Raising a lower bound with many small moment matrices: 6 electrons in 5 orbitals of methoxyamine with its O–N bond stretched to 2.50 Å

Methoxyamine (CH₅NO, SMILES CON), with its O–N bond stretched from 1.43 to 2.50 Å. Bond lengths in Å: N–H7 1.02. We keep 6 electrons in 5 atom-centred combinations of RHF/6-31G* orbitals, and freeze the other 20. They are 1 = sp(N→H7), 2 = s(H7), 3 = p(O→N), 4 = p(N→O), 5 = sp(N).

Let a_p and b_p remove an up and a down electron from orbital p, and E_pq = a_p†a_q + b_p†b_q. Then H = Σ h_pq E_pq + ½ Σ (pq|rs) (E_pq E_rs − δ_qr E_ps) is defined by these rounded integrals, with h_pq = h_qp and (pq|rs) = (qp|rs) = (rs|pq). Any others are set to zero. That can drop small repulsion integrals, apart from their mean field, which we add to h. With that and the rounding, this H is only a model of the active space. Energies are in millihartree.
h11 = −3313, h22 = −2213, h33 = −1723, h44 = −2922, h55 = −3097, h12 = −427, h14 = −24, h15 = −194, h23 = −8, h24 = −2, h25 = −105, h34 = −5, h35 = −17, h45 = −57
(11|11) = 948, (11|22) = 528, (11|33) = 223, (11|44) = 677, (11|55) = 644, (22|22) = 799, (22|33) = 183, (22|44) = 391, (22|55) = 367, (33|33) = 756, (33|44) = 256, (33|55) = 229, (44|44) = 668, (44|55) = 613, (55|55) = 771
(12|12) = 17, (14|14) = 66, (15|15) = 53, (24|24) = 6, (25|25) = 10, (34|34) = 5, (45|45) = 73
(11|12) = 7, (11|15) = 43, (11|34) = −21, (11|45) = −6, (22|12) = 36, (22|14) = −4, (22|15) = 26, (22|23) = −5, (22|24) = −12, (22|25) = −41, (22|34) = −3, (22|45) = −10, (33|14) = 13, (33|24) = 9, (33|25) = 5, (33|34) = −16, (33|35) = −7, (33|45) = 27, (44|12) = −10, (44|14) = 10, (44|15) = 14, (44|24) = 8, (44|25) = 15, (44|34) = −14, (44|45) = 20, (55|12) = −21, (55|14) = −15, (55|15) = 15, (55|24) = 7, (55|25) = 32, (55|34) = −16
(12|15) = 5, (12|25) = −5, (12|45) = −3, (13|14) = −4, (14|15) = −3, (14|24) = 3, (14|45) = 32, (15|24) = −3, (15|25) = −8, (15|45) = −7, (24|45) = 6, (25|45) = 3, (34|45) = 3, (35|45) = −3

E₀ is the lowest energy of this finite-basis H for 6 electrons with total spin 0. ⟨H⟩ is linear in the moments γ_pq = ⟨E_pq⟩ and Γ(pq|rs) = ⟨E_pq E_rs⟩ − δ_qr γ_ps, the spin-free one- and two-electron reduced density matrices (RDMs). As H is real, we can take the state to be real, with γ_pq = γ_qp and Γ(pq|rs) = Γ(rs|pq) = Γ(qp|sr). Minimizing ⟨H⟩ over all values of the moments that meet a chosen set of necessary conditions is a semidefinite program, and gives a lower bound (the variational 2-RDM method, or bootstrap).

Our operators are the excitations E_pq, the triplet excitations M_pq = √6 b_p†a_q, the singlet pairs S_pq = b_q a_p + b_p a_q, the triplet pairs T_pq = √6 a_q a_p, the hole pairs S† and T†, and c_p = √2 a_p and c†. The square roots only clear fractions. Averaging a state over all directions of its spin leaves γ and Γ unchanged, so we always do so, for trial states too. Then γ and Γ determine the averages of our operators' products. Normal ordering gives
⟨E_pq†E_rs⟩ = δ_pr γ_qs + Γ(qp|rs)
⟨S_pq†S_rs⟩ = Γ(pr|qs) + Γ(ps|qr)
⟨T_pq†T_rs⟩ = Γ(pr|qs) − Γ(ps|qr)
For holes, add 2δ_pq w_rs + 2δ_rs w_pq − δ_ps w_rq − δ_rq w_ps to each Γ(pq|rs), where w = δ − γ.

The N-representability conditions that we impose are:
- Sum rules, two for the number of electrons and one for the total spin: Σ γ_pp = 6, Σ_r Γ(pq|rr) = 5γ_pq and Σ_r Γ(pr|rq) = −γ_pq.
- Box bounds: 0 ≤ γ_pp ≤ 2, 0 ≤ Γ(pp|qq) ≤ 4, and any other γ is within ±1 and Γ within ±2.
- ⟨A†A⟩ ≥ 0 for each single operator A above.
- The square O†O has ⟨O†O⟩ ≥ 0 for every real combination O of the operators in a chosen basis, so that their moment matrix ⟨A†B⟩ is positive semidefinite. It has a block for each type of operator, and the constant 1 counts as type E. Complete blocks give the P (S, T), Q (S†, T†) and G (E, M) conditions.

This H is small enough to diagonalize, so we do that first. To make a trial state, we take the main kets of the exact lowest state, and optimize and round their amplitudes. This trial state, which we don't normalize, gives an upper bound. In its kets, pq creates the singlet pair a_p†b_q† + a_q†b_p†, and pp creates a_p†b_p†.
ψ = 50|11 34 55⟩ + 49|12 34 55⟩ + 31|22 34 55⟩ + 22|11 33 55⟩ + 17|12 33 55⟩ + 11|11 44 55⟩ + 11|12 44 55⟩ + 9|22 33 55⟩ + 8|22 44 55⟩ − 7|11 35 44⟩ − 7|12 35 44⟩ − 4|11 23 55⟩ − 4|22 35 44⟩ − 3|11 33 44⟩ + 3|14 23 55⟩ − 2|11 22 34⟩ − 2|11 25 34⟩ − 2|12 33 44⟩ + 2|13 22 55⟩ + 2|13 44 55⟩ + 2|23 44 55⟩
Its energy is U ≈ −10604.565, and its correlation energy, counted from the determinant of its most occupied natural orbitals, is 146. The orbitals hold 1.20, 0.80, 1.04, 0.98 and 1.98 electrons. By the gap we mean U minus the lower bound, and by a gain or loss a rise or fall of the lower bound. We also solve with complete blocks beforehand, and use that bound and E₀ to judge our progress and decide when to stop.

We start with these operators in the basis:
Complete blocks: M
The bound is then −10789.8.

Small matrices are cheaper than large ones, so instead of enlarging that basis we now choose small sets of operators of one type, and require each set's own moment matrix to be positive semidefinite. Sets may overlap. A step can start a new set, extend one, or merge two, and its cost is the number of new entries below the diagonal. At each step we look for moves that would rule out the current minimizer, and shortlist them by cheap estimates that use ψ. We try each candidate by solving again, and keep the one that gains most for its cost. Those that we show or work through are picked afterwards: the best of each sort of move, and a random sample of the others. Choices are made before rounding, and ties or very near ties are broken arbitrarily. Gains, losses and computed bounds follow from the rounded gaps, so a very small gain or loss shows as zero. Moments, matrix entries, weights and other diagnostics are each rounded from unrounded values, so they can disagree in the last digits, or show as zero when small. Numbers are computed in floating point unless they are called proved. Proved bounds are rounded outwards, and the windows between them come from the printed numbers, as do percentages. By the minimizer we mean the optimal moments, taken near their analytic centre if they aren't unique.

Step 1, showing only what we keep:
step | gap | choice | cost | gain
1 | 185.2 | start {E11, E33} | 1 | 40.3

The dual solution is a certificate: it writes ⟨H⟩ as the bound plus nonnegative terms, such as weighted squares. A term's slack is its value in ψ, so the slacks add up to the gap and show where the bound, or ψ, falls short. In a tight certificate, an operator's square can therefore have a large weight only if the operator nearly annihilates ψ. A certificate's split into squares isn't unique, so squares that we quote in different places can come from different splits.

Step 2. The gap is 144.9. We try 18 candidates, and show 5.
Slack in each block or other part of the certificate, leaving out any that rounds to zero: box bounds 12, single operators 22, E 30, M 81.
The off-diagonal moments that lower the minimizer's energy most, relative to ψ, are Γ(33|45) = −0.22 (0.13 in ψ; coefficient 54 in ⟨H⟩, counting every term with this moment), Γ(45|45) = −0.27 (−0.01 in ψ; coefficient 73 in ⟨H⟩) and γ15 = 0.07 (0.02 in ψ; coefficient −388 in ⟨H⟩).
candidate | a violated O | ⟨O†O⟩ | in ψ | cost | gain
add E21 to {E11, E33} | E33 − 0.7 E11 − 0.3 E21 | −0.13 | 0.12 | 2 | 13.8
start {E12, E22, E55} | E22 − 0.7 E55 + 0.6 E12 | −0.36 | 0.079 | 3 | 11.1
start {S12, S22} | S22 − 0.4 S12 | −0.27 | 0.072 | 1 | 21.5
start {S12†, S22†} | S22† + 0.7 S12† | −0.54 | 0.15 | 1 | 37.6
start {T34†, T35†} | T35† + 0.9 T34† | −1.0 | 0.02 | 1 | 10.8
We start {S12†, S22†}.

Step 3. The gap is 107.3. We try 18 candidates, and show 6.
Terms with most slack, taking at most one from each block: the square of E33 − 0.77 E11 with weight 103 has 33; the square of M54 − 0.69 M45 − 0.61 M41 + 0.59 M14 + … with weight 18 has 17.
The minimizer has Γ(55|55) = 1.69 (1.96 in ψ) and Γ(15|15) = −0.14 (−0.01 in ψ; coefficient 53 in ⟨H⟩). For A = S55† and B = S11†,
⟨A†A⟩ = 4 − 4γ55 + 2Γ(55|55) = 0
⟨A†B⟩ = 2Γ(15|15) = −0.27, ⟨B†B⟩ = 4 − 4γ11 + 2Γ(11|11) = 0.40
So O = A + 0.5B has ⟨O†O⟩ = −0.17, against 0.10 in ψ.
candidate | a violated O | ⟨O†O⟩ | in ψ | cost | gain
add the constant to {E11, E33} | E33 − 0.4 E11 − 0.5 | −0.050 | 0.14 | 2 | 8.5
add E43 to {E11, E33} | E33 − 0.9 E11 + 0.3 E43 | −0.16 | 0.40 | 2 | 10.8
start {S11†, S55†} | S55† + 0.5 S11† | −0.17 | 0.10 | 1 | 2.4
start {S33†, S34†} | S33† + 0.5 S34† | −0.49 | 0.13 | 1 | 24.5
start {S44†, S55†} | S55† + 0.9 S44† | −0.69 | 0.17 | 1 | 9.0
start {T34†, T35†} | T34† + T35† | −0.75 | 0.018 | 1 | 5.8
We start {S33†, S34†}.

Step 4. The gap is 82.8. We try 18 candidates, and show 5.
Slack by part: E 29, M 47, S† 7.
Off the diagonal, the energy is lowered most by Γ(14|45) = −0.34 (−0.01 in ψ; coefficient 64 in ⟨H⟩), Γ(45|45) = −0.24 (−0.01 in ψ; coefficient 73 in ⟨H⟩) and Γ(14|41) = −0.80 (−0.63 in ψ; coefficient 66 in ⟨H⟩).
candidate | a violated O | ⟨O†O⟩ | in ψ | cost | gain
add the constant to {E11, E33} | E33 − 0.5 E11 − 0.4 | −0.037 | 0.18 | 2 | 4.8
add E12 to {E11, E33} | E11 − 0.8 E33 − 0.5 E12 | −0.17 | 0.15 | 2 | 11.0
start {S12, S22} | S22 − 0.5 S12 | −0.18 | 0.028 | 1 | 4.9
start {S11†, S55†} | S55† + 0.5 S11† | −0.17 | 0.10 | 1 | 2.8
start {S44†, S55†} | S55† + 0.9 S44† | −0.74 | 0.17 | 1 | 9.2
We start {S44†, S55†}.

Step 5. The gap is 73.6. We try 19 candidates, and show 6.
The minimizer has Γ(13|34) = 0.32 (0.07 in ψ; coefficient 0 in ⟨H⟩) and γ44 = 1.08 (0.98 in ψ). For A = T34†, B = T13† and C = T23†,
⟨A†A⟩ = 6 − 3γ33 − 3γ44 + Γ(33|44) − Γ(34|43) = 0.03
⟨A†B⟩ = 3γ14 + Γ(13|34) − Γ(14|33) = 0.49, ⟨B†B⟩ = 6 − 3γ11 − 3γ33 + Γ(11|33) − Γ(13|31) = 1.33
⟨A†C⟩ = 3γ24 + Γ(23|34) − Γ(24|33) = 0.04, ⟨B†C⟩ = −3γ12 + Γ(12|33) − Γ(13|32) = −1.44, ⟨C†C⟩ = 6 − 3γ22 − 3γ33 + Γ(22|33) − Γ(23|32) = 1.56
So O = A − 0.8B − 0.6C has ⟨O†O⟩ = −0.77, against 0.023 in ψ.
candidate | a violated O | ⟨O†O⟩ | in ψ | cost | gain
merge {S12†, S22†} and {S44†, S55†} | S55† + 0.9 S22† + 0.7 S12† + 0.6 S44† | −0.42 | 0.12 | 4 | 6.1
add E12 to {E11, E33} | E11 − 0.8 E33 − 0.5 E12 | −0.17 | 0.15 | 2 | 11.3
add E34 to {E11, E33} | E33 − 0.7 E11 − 0.2 E34 | −0.060 | 0.22 | 2 | 4.1
start {E42, E52} | E52 + 0.4 E42 | −0.11 | 0.041 | 1 | 1.6
start {T13†, T23†, T34†} | T34† − 0.8 T13† − 0.6 T23† | −0.77 | 0.023 | 3 | 5.1
start {T15†, T45†} | T45† − 0.9 T15† | −0.56 | 0.030 | 1 | 4.6
We add E12 to {E11, E33}.

Step 6. The gap is 62.3. We try 18 candidates, and show 6.
Terms with most slack: the square of E11 − 0.92 E33 − 0.43 E12 with weight 82 has 17; the square of M24 + M14 + 0.94 M51 − 0.76 M42 + … with weight 16 has 12; the square of S22† + 0.82 S12† with weight 92 has 7.
The minimizer has Γ(22|22) = 0.07 (0.24 in ψ), Γ(11|22) = 0.66, Γ(12|21) = 0.59 and Γ(12|22) = 0.36. For O = S22 − 0.5 S12,
⟨O†O⟩ = 2Γ(22|22) + 0.25[Γ(11|22) + Γ(12|21)] − 2Γ(12|22) = 0.14 + 0.31 − 0.72 = −0.27, against 0.028 in ψ.
candidate | a violated O | ⟨O†O⟩ | in ψ | cost | gain
merge {S12†, S22†} and {S44†, S55†} | S22† + S55† + 0.7 S12† + 0.7 S44† | −0.59 | 0.22 | 4 | 8.4
add the constant to {E11, E12, E33} | E33 − 0.6 E11 + 0.3 E12 − 0.5 | −0.051 | 0.12 | 3 | 5.2
add S25† to {S12†, S22†} | S25† − 0.9 S22† − 0.6 S12† | −0.41 | 0.14 | 2 | 8.8
start {S12, S22} | S22 − 0.5 S12 | −0.27 | 0.028 | 1 | 9.9
start {T13†, T34†} | T34† − 0.4 T13† | −0.22 | 0.12 | 1 | 1.8
start {T34†, T35†} | T34† + T35† | −0.62 | 0.018 | 1 | 3.7
We start {S12, S22}.

Step 7. The gap is 52.4. We try 19 candidates, and show 7.
Off the diagonal, the energy is lowered most by Γ(14|45) = −0.36 (−0.01 in ψ; coefficient 64 in ⟨H⟩), Γ(14|41) = −0.80 (−0.63 in ψ; coefficient 66 in ⟨H⟩) and Γ(14|14) = −0.13 (0.00 in ψ; coefficient 66 in ⟨H⟩).
candidate | a violated O | ⟨O†O⟩ | in ψ | cost | gain
merge {S12†, S22†} and {S44†, S55†} | S22† + S55† + 0.7 S12† + 0.7 S44† | −0.48 | 0.22 | 4 | 5.2
add the constant to {E11, E12, E33} | E33 − 0.8 E11 + 0.4 E12 − 0.5 | −0.028 | 0.13 | 3 | 2.7
add E21 to {E11, E12, E33} | E33 − 0.6 E11 − 0.3 E21 | −0.052 | 0.094 | 3 | 7.8
add S55† to {S12†, S22†} | S22† + S55† + 0.8 S12† | −0.18 | 0.067 | 2 | 2.8
add S11† to {S44†, S55†} | S55† + 0.7 S11† + 0.7 S44† | −0.43 | 0.28 | 2 | 6.1
start {E14, E54} | E54 + 0.8 E14 | −0.31 | 0.22 | 1 | 1.6
start {T15†, T45†} | T15† − T45† | −0.57 | 0.035 | 1 | 3.7
We start {T15†, T45†}.

Step 8. The gap is 48.7. We try 21 candidates, and show 7.
candidate | a violated O | ⟨O†O⟩ | in ψ | cost | gain
merge {S12†, S22†} and {S44†, S55†} | S55† + 0.9 S22† + 0.7 S12† + 0.7 S44† | −0.45 | 0.15 | 4 | 5.5
add S11† to {S44†, S55†} | S55† + 0.7 S11† + 0.6 S44† | −0.36 | 0.25 | 2 | 6.7
start {E14, E54} | E54 + 0.7 E14 | −0.25 | 0.17 | 1 | 2.0
start {S33, S34} | S33 − 0.4 S34 | −0.086 | 0.013 | 1 | 2.2
start {S14†, S24†} | S14† + 0.5 S24† | −0.047 | 0.043 | 1 | 0.7
start {S14†, S45†} | S45† + 0.5 S14† | −0.074 | 0.080 | 1 | 1.6
start {T13†, T35†} | T35† − 0.4 T13† | −0.18 | 0.16 | 1 | 1.2
We add S11† to {S44†, S55†}.

Step 9. The gap is 42.0. We try 19 candidates, and show 8.
The minimizer has Γ(14|45) = −0.30 (−0.01 in ψ; coefficient 64 in ⟨H⟩), γ44 = 1.03, Γ(14|41) = −0.68 and Γ(45|54) = −0.98. For O = E54 + 0.6 E14,
⟨O†O⟩ = [γ44 + Γ(45|54)] + 0.36[γ44 + Γ(14|41)] + 1.2Γ(14|45) = 0.050 + 0.126 − 0.360 = −0.184, against 0.13 in ψ.
candidate | a violated O | ⟨O†O⟩ | in ψ | cost | gain
add the constant to {E11, E12, E33} | E33 − 0.9 E11 + 0.6 E12 − 0.5 | −0.033 | 0.11 | 3 | 2.0
add E15 to {E11, E12, E33} | E11 − 0.7 E33 − 0.6 E12 − 0.2 E15 | −0.044 | 0.13 | 3 | 2.5
add E21 to {E11, E12, E33} | E33 − 0.6 E11 − 0.3 E21 | −0.040 | 0.094 | 3 | 7.0
start {E14, E41, E54} | E54 + 0.6 E14 + 0.2 E41 | −0.23 | 0.16 | 3 | 2.7
start {E14, E54} | E54 + 0.6 E14 | −0.18 | 0.13 | 1 | 1.7
start {S14†, S24†, S45†} | S14† + S45† + 0.5 S24† | −0.20 | 0.035 | 3 | 2.8
start {S15†, S44†} | S15† + 0.6 S44† | −0.12 | 0.11 | 1 | 1.1
start {T13†, T35†} | T35† − 0.3 T13† | −0.17 | 0.084 | 1 | 1.7
We add E21 to {E11, E12, E33}.

Step 10. The gap is 35.0. We try 19 candidates, and show 6.
The minimizer has Γ(13|35) = 0.20 (−0.02 in ψ; coefficient 0 in ⟨H⟩) and Γ(35|53) = −0.92 (−1.00 in ψ; coefficient 0 in ⟨H⟩). For A = T35† and B = T13†,
⟨A†A⟩ = 6 − 3γ33 − 3γ55 + Γ(33|55) − Γ(35|53) = 0
⟨A†B⟩ = 3γ15 + Γ(13|35) − Γ(15|33) = 0.41, ⟨B†B⟩ = 6 − 3γ11 − 3γ33 + Γ(11|33) − Γ(13|31) = 1.06
So O = A − 0.3B has ⟨O†O⟩ = −0.15, against 0.084 in ψ.
candidate | a violated O | ⟨O†O⟩ | in ψ | cost | gain
add S12† to {S11†, S44†, S55†} | S11† + 0.5 S12† + 0.5 S44† | −0.077 | 0.089 | 3 | 1.9
add S15† to {S11†, S44†, S55†} | S15† + 0.5 S44† | −0.10 | 0.082 | 3 | 2.2
start {E14, E54} | E54 + 0.7 E14 | −0.19 | 0.17 | 1 | 1.6
start {T12†, T25†} | T12† − 0.7 T25† | −0.076 | 0.011 | 1 | 1.0
start {T13†, T34†, T35†} | T35† + 0.7 T34† − 0.4 T13† | −0.36 | 0.12 | 3 | 4.7
start {T13†, T35†} | T35† − 0.3 T13† | −0.15 | 0.084 | 1 | 2.1
We start {T13†, T35†}.

Step 11. The gap is 32.9. We try 19 candidates, and show 7.
Slack by part: single operators 0.4, E 5.7, M 21.1, S 1.0, S† 3.4, T† 1.3.
Terms with most slack: the square of M24 + 0.98 M14 − 0.69 M11 − 0.62 M22 + … with weight 24 has 7; the square of E11 − 0.86 E33 − 0.54 E12 + 0.23 E21 with weight 105 has 6; the square of S55† + 0.3 S11† + 0.23 S44† with weight 70 has 2.1.
candidate | a violated O | ⟨O†O⟩ | in ψ | cost | gain
add S44 to {S12, S22} | S22 − 0.5 S12 + 0.4 S44 | −0.079 | 0.057 | 2 | 1.2
add S12† to {S11†, S44†, S55†} | S11† + 0.5 S12† + 0.5 S44† | −0.087 | 0.089 | 3 | 1.5
add S15† to {S11†, S44†, S55†} | S15† + 0.5 S44† | −0.072 | 0.082 | 3 | 1.4
add S22† to {S11†, S44†, S55†} | S11† − 0.5 S22† + 0.3 S44† | −0.054 | 0.042 | 3 | 1.2
add T34† to {T13†, T35†} | T34† + 0.9 T35† | −0.16 | 0.017 | 2 | 2.6
start {S33, S34} | S33 − 0.4 S34 | −0.061 | 0.013 | 1 | 1.0
start {S14†, S24†} | S14† + 0.6 S24† | −0.043 | 0.021 | 1 | 1.0
We add T34† to {T13†, T35†}.

Step 12. The gap is 30.3. We try 20 candidates, and show 7.
candidate | a violated O | ⟨O†O⟩ | in ψ | cost | gain
add E43 to {E11, E12, E21, E33} | E11 − 0.9 E33 − 0.4 E12 + 0.3 E21 − 0.2 E43 | −0.047 | 0.057 | 4 | 2.5
add S44 to {S12, S22} | S22 − 0.6 S12 + 0.5 S44 | −0.10 | 0.052 | 2 | 1.1
start {S33, S34} | S33 − 0.4 S34 | −0.050 | 0.013 | 1 | 0.8
start {S15†, S44†} | S15† + 0.5 S44† | −0.074 | 0.082 | 1 | 0.8
start {S25†, S33†, S44†} | S25† − 0.6 S33† + 0.6 S44† | −0.11 | 0.022 | 3 | 0.7
start {T12†, T25†} | T12† − 0.7 T25† | −0.071 | 0.011 | 1 | 0.9
start {T12†, T34†} | T12† − 0.9 T34† | −0.070 | 0.014 | 1 | 0.3
We start {T12†, T25†}.

Step 13. The gap is 29.36. We try 19 candidates, and show 6.
Off the diagonal, the energy is lowered most by Γ(14|14) = −0.10 (0.00 in ψ; coefficient 66 in ⟨H⟩), Γ(14|54) = −0.09 (0.00 in ψ; coefficient 64 in ⟨H⟩) and Γ(14|45) = −0.10 (−0.01 in ψ; coefficient 64 in ⟨H⟩).
The minimizer has Γ(14|54) = −0.088 (0.00 in ψ; coefficient 64 in ⟨H⟩), γ11 = 1.197, γ44 = 0.993, γ55 = 1.960, Γ(11|55) = 2.352, Γ(15|51) = −1.180 and Γ(44|44) = 0.15. For O = S15† + 0.5 S44†,
⟨O†O⟩ = [2 − γ11 − γ55 + Γ(11|55) + Γ(15|51)] + 0.25[4 − 4γ44 + 2Γ(44|44)] + 2Γ(14|54) = 0.015 + 0.082 − 0.176 = −0.079, against 0.082 in ψ.
candidate | a violated O | ⟨O†O⟩ | in ψ | cost | gain
add E43 to {E11, E12, E21, E33} | E11 − 0.9 E33 − 0.5 E12 + 0.3 E21 − 0.2 E43 | −0.052 | 0.046 | 4 | 2.69
add S12† to {S11†, S44†, S55†} | S11† + 0.5 S12† + 0.5 S44† | −0.092 | 0.089 | 3 | 1.22
add S25† to {S11†, S44†, S55†} | S25† + 0.4 S44† | −0.055 | 0.049 | 3 | 1.08
add S34† to {S11†, S44†, S55†} | S44† + 0.4 S11† + 0.4 S34† | −0.052 | 0.087 | 3 | 0.67
start {S15†, S44†} | S15† + 0.5 S44† | −0.079 | 0.082 | 1 | 1.12
start {T12†, T45†} | T45† + 0.9 T12† | −0.040 | 0.010 | 1 | 0.07
We start {S15†, S44†}.

Step 14. The gap is 28.24. We try 19 candidates, and show 7.
candidate | a violated O | ⟨O†O⟩ | in ψ | cost | gain
merge {S12†, S22†} and {S11†, S44†, S55†} | S11† + 0.6 S44† + 0.5 S12† + 0.2 S55† | −0.17 | 0.11 | 6 | 2.59
merge {S33†, S34†} and {S15†, S44†} | S15† + 0.9 S44† + 0.4 S34† | −0.13 | 0.041 | 4 | 1.70
add S44 to {S12, S22} | S22 − 0.6 S12 + 0.4 S44 | −0.079 | 0.036 | 2 | 0.96
add S44† to {S12†, S22†} | S12† + S22† + 0.5 S44† | −0.094 | 0.078 | 2 | 1.55
add S34† to {S11†, S44†, S55†} | S44† + 0.5 S11† + 0.4 S34† | −0.086 | 0.13 | 3 | 0.87
start {S11†, S12†, S44†} | S11† + 0.6 S44† + 0.5 S12† | −0.16 | 0.12 | 3 | 2.01
start {S15†, S45†} | S45† − 0.7 S15† | −0.032 | 0.0025 | 1 | 0.62
We add S44† to {S12†, S22†}.

Step 15. The gap is 26.69. We try 19 candidates, and show 8.
candidate | a violated O | ⟨O†O⟩ | in ψ | cost | gain
merge {S33†, S34†} and {S15†, S44†} | S15† + 0.9 S44† + 0.4 S34† | −0.15 | 0.041 | 4 | 2.23
merge {S11†, S44†, S55†} and {S15†, S44†} | S15† + 0.7 S55† + 0.4 S44† | −0.032 | 0.042 | 2 | 1.10
add S25 to {S12, S22} | S22 − 0.6 S12 − 0.1 S25 | −0.015 | 0.012 | 2 | 0.55
add S14† to {S15†, S44†} | S15† + 0.4 S14† + 0.4 S44† | −0.039 | 0.058 | 2 | 0.85
add S25† to {S15†, S44†} | S25† + 0.8 S15† + 0.5 S44† | −0.086 | 0.067 | 2 | 1.47
add S34† to {S15†, S44†} | S15† + 0.9 S44† + 0.4 S34† | −0.15 | 0.041 | 2 | 2.03
start {S33, S34, S35} | S33 − 0.4 S34 − 0.1 S35 | −0.042 | 0.011 | 3 | 1.07
start {S15†, S45†} | S45† − 0.7 S15† | −0.042 | 0.0025 | 1 | 0.94
We add S34† to {S15†, S44†}.

Steps 16 to 27, showing only what we keep:
step | gap | choice | cost | gain
16 | 24.66 | add E43 to {E11, E12, E21, E33} | 4 | 3.04
17 | 21.62 | start {S33, S34} | 1 | 0.87
18 | 20.75 | add S35 to {S33, S34} | 2 | 0.90
19 | 19.85 | add S14† to {S15†, S34†, S44†} | 3 | 0.87
20 | 18.98 | add E22 to {E11, E12, E21, E33, E43} | 5 | 1.45
21 | 17.53 | start {S14†, S24†} | 1 | 0.37
22 | 17.16 | add S45† to {S14†, S24†} | 2 | 0.78
23 | 16.38 | add S44 to {S12, S22} | 2 | 0.58
24 | 15.80 | start {E32, E41, E42} | 3 | 0.65
25 | 15.15 | add S25 to {S12, S22, S44} | 3 | 0.81
26 | 14.34 | add S12† to {S11†, S44†, S55†} | 3 | 0.56
27 | 13.78 | add S55 to {S12, S22, S25, S44} | 4 | 0.73

We stop here to keep the program small. We end with 12 sets and 55 entries, for which the bound is −10617.62 and the gap is 13.05:
set | loss if removed
E11, E12, E21, E22, E33, E43 | 63.5
E32, E41, E42 | 1.15
S33, S34, S35 | 1.47
S12, S22, S25, S44, S55 | 3.76
S33†, S34† | 16.41
S12†, S22†, S44† | 6.35
S14†, S15†, S34†, S44† | 4.28
S14†, S24†, S45† | 0.61
S11†, S12†, S44†, S55† | 13.94
T15†, T45† | 0.26
T13†, T34†, T35† | 6.44
T12†, T25† | 1.98
Merging all the sets of each type would take 140 entries and leave a gap of 9.57.

Completing every block, which gives all of P, Q and G, would leave a gap of 4.43. Adding the T1 and T2 conditions as well, ⟨O†O + OO†⟩ ≥ 0 for every cubic O, would leave 1.331.

The sum-of-squares certificate for the conditions that we chose, rounded to rational numbers and verified in exact arithmetic, proves E₀ ≥ −10617.62. These are some of its main squares:
weight | operator | slack
140 | E11 − 0.72 E12 − 0.53 E33 + 0.42 E21 + … | 1.4
87 | S22 − 0.61 S12 − 0.09 S25 + 0.07 S44 + … | 1.0
64 | S12† + 0.97 S22† + 0.03 S44† | 0.4
61 | M11 − 0.63 M12 + 0.31 M22 + 0.3 M21 + … | 0.9
41 | M22 − 0.64 M21 + 0.5 M52 + 0.49 M44 + … | 0.7
14 | M14 + 0.9 M24 + 0.65 M54 + 0.36 M42 + … | 1.0
The operator E11 − 1.2 E12 takes an electron from the antibonding combination of sp(N→H7) and s(H7), φ1 − 1.2φ2 (where φ_p is orbital p), which holds only 0.02 electrons. So its square averages to only 0.065 in ψ, against 1.8 for E11 alone.
The operator S22 − 0.8 S12 takes an electron from the antibonding combination of s(H7) and sp(N→H7), φ2 − 0.8φ1, which holds only 0.02 electrons. So its square averages to only 0.032 in ψ, against 0.47 for S22 alone.
The operator S12† + 0.8 S22† puts an electron into the bonding combination of sp(N→H7) and s(H7), φ1 + 0.8φ2, which already holds 1.98 electrons. So its square averages to only 0.028 in ψ, against 1.1 for S12† alone.

With the trial state, we have proved −10617.62 ≤ E₀ ≤ −10604.56, a window of 13.06, or 8.9% of ψ's correlation energy. Our earlier diagonalization gave E₀ ≈ −10605.88, so the lower bound is off by 11.74 and the upper by 1.32.